Glauber dynamics of the Blume–Capel model on the square lattice

Every site of the square lattice (each site has 4 neighbours) has a spin +, 0 or −. A configuration's weight has a factor 5/3 per bond that is ++ or −− (its inverse if +−) and 1/2 per nonzero spin. At rate 1 each site is redrawn given the rest. Bound the generator's least nonzero decay rate Δ, for all large periodic systems whose sides are multiples of 6 cells.

All bounds and ranges are rounded outwards (lower limits down, upper ones up). The percentage width comes from the printed bounds.

Dobrushin's bound. A one-site difference between two coupled copies heals at rate 1. It spreads to a neighbour no faster than its influence, the total variation by which it changes that neighbour's law. So Δ ≥ 1 − Σ influence. Throughout, outside neighbours are treated as independent, even if shared or adjacent, which only adds cases. A site's law, as one neighbour (the partner) changes, with one row for each value of its odds, up to symmetry:
other neighbours | odds +:0:− without the partner | odds if the partner is +, 0, − | influence (decimals rounded up)
+0− | 1:2:1 | 25:30:9, 1:2:1, 9:30:25 | 1/4
++− | 25:30:9 | 625:450:81, 25:30:9, 1:2:1 | 84/289
++0 | 625:450:81 | 15625:6750:729, 625:450:81, 25:30:9 | 825/2888
+++ | 15625:6750:729 | 390625:101250:6561, 15625:6750:729, 625:450:81 | 0.2431
Here 1 − (4·84/289) is about −0.16, so it fails.

Pairs. Minus the generator is a sum H of projectors hₓ = 1 − (conditional average over site x), which commute unless adjacent, so H² ≥ H + Σ{h,h′} over bonds. Also {h,h′} ≥ −c(h + h′), with c the two sites' maximal correlation given the rest. The largest distinct values:
their odds without each other | joint weights | c²
625:450:81, 1:2:1 | [[15625,18750,5625], [6750,13500,6750], [729,2430,2025]] | 0.0490
625:450:81, 9:30:25 | [[15625,31250,15625], [6750,22500,18750], [729,4050,5625]] | 0.0487
25:30:9, 25:30:9 | [[625,450,81], [450,540,162], [81,162,81]] | 0.0535
25:30:9, 1:2:1 | [[625,750,225], [450,900,450], [81,270,225]] | 0.0587
25:30:9, 9:30:25 | [[625,1250,625], [450,1500,1250], [81,450,625]] | 0.0568
1:2:1, 1:2:1 | [[25,30,9], [30,60,30], [9,30,25]] | 1/16
So c ≤ 1/4. Then 1 − (4·1/4) is 0, so it fails.

The coefficient of h may depend on the other sites, which h leaves alone. An exact check shows {h,h′} + ah + a′h′ ≥ 0 with these a, listed by the site's odds without its partner, for partner +, 0, −:
15625:6750:729 → 0.239, 0.183, 0.153; 625:450:81 → 0.257, 0.21, 0.199; 729:6750:15625 → 0.153, 0.183, 0.239; 25:30:9 → 0.267, 0.231, 0.239; 81:450:625 → 0.199, 0.21, 0.257; 1:2:1 → 0.263, 0.239, 0.263; 9:30:25 → 0.239, 0.231, 0.267
Over its bonds, a site's a add up, for example, to 0.199 + 0.231 + 2·0.263 = 0.956 amid ++0−; 2·0.239 + 2·0.239 = 0.956 amid ++−−; 3·0.231 + 0.263 = 0.956 amid +000; 0.239 + 2·0.239 + 0.239 = 0.956 amid +00−; 0.199 + 2·0.263 + 0.231 = 0.956 amid +0−−; 4·0.239 = 0.956 amid 0000; 0.263 + 3·0.231 = 0.956 amid 000−. The largest possible sum is 0.956, so Δ ≥ 0.044.

Clusters. A semidefinite program shares the products in H² among the bonds and the connected sets of k sites, so that each set's Σb{h,h′} + Σah is ≥ 0 for every boundary. Then Δ ≥ 1 − Σa, summed over the sets that contain a site.
k | shapes | boundary cases | Δ ≥ (each a constant) | Δ ≥ (each a depends on the neighbours) | unknowns in the latter | seconds
2 | 1 | 28 | none | 0.0476 | 21 | 0.07
3 | 1 | 168 | 0.0161 | 0.0666 | 74 | 4
Without the positive products of non-neighbours, k = 3 gives 0.0639.

Upper bound. Δ ≤ ⟨H²⟩/⟨H⟩ for any test function. Take Σεₓuₓ, with u = 1, 0, −1 on +, 0, − and ε of one sign. With dₓ = hₓuₓ, the ratio is 1 + 2Σ_bonds Re(ε*ε′)⟨dd′⟩/Σ_sites |ε|²⟨d²⟩. Each average lies between its extremes over all boundary conditions of a surrounding patch:
patch | ⟨d²⟩ | ⟨dd′⟩ | Δ ≤
8 sites (0.06 s) | 0.331 to 0.446 | −0.103 to −0.059 | 0.471
10 sites (0.1 s) | 0.346 to 0.437 | −0.0999 to −0.0641 | 0.414
12 sites (0.9 s) | 0.356 to 0.434 | −0.0979 to −0.0686 | 0.368
Per cell, the last is 1 + (−4·0.0686)/(0.434). So 0.0666 ≤ Δ ≤ 0.368, a width of 82% of the upper bound.